A ring of 25 squares around 1/6 of a flux quantum

· A B C D E ·
· F G H I J ·
K L ○ ○ ○ M ·
N O P ○ Q R S
T U V W X Y ·

A flux f = 1/6 threads the hole ○, and the lettered unit squares are field-free, with Neumann walls. Bound the lowest eigenvalue λ₁ of the continuum magnetic Laplacian.

Bounds, including those on the difference between two levels, are rounded outwards (lower ones down, upper ones up). Gaps and that difference come from the printed bounds.

For an upper bound, let ψ have constant modulus, and let its phase change only across the strips from the hole to the outside: M and W of length 1; BG, CH, DI, KL, PV and QX of length 2; NOP and QRS of length 3. They cross at right angles in P and Q, and add like resistors, to Σ1/length = 17/3, so λ₁ ≤ (π/3)²/(25×17/3) ≤ 0.00775.

From below, split ψ into its means on the squares and a remainder, which costs at least π². That gives 1/λ₁ ≤ 1/a + 1/π², where a is the lowest level of the squares' graph Laplacian, with the phase π/3 on VW. Less 0.00439, that matrix has these Gaussian pivots:

square | neighbours | diagonal | pivot
A | B F | 1.99561 | 1.996
B | A C G | 2.99561 | 2.495
C | B D H | 2.99561 | 2.595
D | C E I | 2.99561 | 2.610
E | D J | 1.99561 | 1.612
F | A G L | 2.99561 | 2.375
G | B F H | 2.99561 | 1.877
H | C G I | 2.99561 | 1.730
I | D H J | 2.99561 | 1.621
J | E I M | 2.99561 | 1.277
K | L N | 1.99561 | 1.996
L | F K O | 2.99561 | 1.711
M | J R | 1.99561 | 1.179
N | K O T | 2.99561 | 2.344
O | L N P U | 3.99561 | 2.672
P | O V | 1.99561 | 1.621
Q | R X | 1.99561 | 1.996
R | M Q S Y | 3.99561 | 2.634
S | R | 0.99561 | 0.616
T | N U | 1.99561 | 1.424
U | O T V | 2.99561 | 1.420
V | P U W | 2.99561 | 1.089
W | V X | 1.99561 | 1.078
X | Q W Y | 2.99561 | 1.365
Y | R X | 1.99561 | 3.2×10⁻⁵

All 25 are positive, so a > 0.00439 and λ₁ ≥ 0.00438. On Crouzeix–Raviart triangles of diameter h:

h | edges | Liu's bound | linear Ritz | gap/Ritz | time
1 | 167 | 0.00477 | 0.00590 | 19% | 40 ms
1/2 | 634 | 0.00504 | 0.00550 | 8.4% | 80 ms
1/4 | 2468 | 0.00516 | 0.00535 | 3.6% | 0.1 s
1/8 | 9736 | 0.005220 | 0.005292 | 1.4% | 0.5 s

Given Liu's bound on a higher level, Lehmann–Goerisch with quartic elements encloses two.

f | graph bound | given | λ₁ | λ₂ | strips' bound
1/16 | 0.000618 | λ₃ ≥ 0.195 | 0.0007412 to 0.0007413 | 0.1559 to 0.1560 | 3π²/27200 ≤ 0.00109
1/8 | 0.00246 | λ₃ ≥ 0.213 | 0.002960 to 0.002961 | 0.1384 to 0.1385 | 3π²/6800 ≤ 0.00436
1/6 | 0.00438 | λ₃ ≥ 0.225 | 0.005255 to 0.005256 | 0.1267 to 0.1268 | π²/1275 ≤ 0.00775
1/4 | 0.00981 | λ₃ ≥ 0.248 | 0.01176 to 0.01177 | 0.1043 to 0.1044 | 3π²/1700 ≤ 0.0175
3/8 | 0.0216 | λ₃ ≥ 0.276 | 0.02603 to 0.02604 | 0.07444 to 0.07445 | 27π²/6800 ≤ 0.0392
7/16 | 0.0287 | λ₃ ≥ 0.284 | 0.03458 to 0.03459 | 0.06193 to 0.06195 | 147π²/27200 ≤ 0.0534
1/2 | 0.0334 | λ₃ ≥ 0.287 | 0.04029 to 0.04031 | 0.05490 to 0.05491 | 3π²/425 ≤ 0.0697

At f = 1/2 they avoid crossing by 0.0145 to 0.0147, and the lower quartic state has these probabilities, in percent and uncertified:

   ·  7.0  6.6  5.9  4.9  4.2    ·
   ·  6.7  6.5  5.7  4.5  3.2    ·
 6.3  6.2    ○    ○    ○  1.2    ·
 5.9  5.4  4.3    ○ <0.1  0.2  0.2
 5.6  4.9  3.3  1.2  0.1 <0.1    ·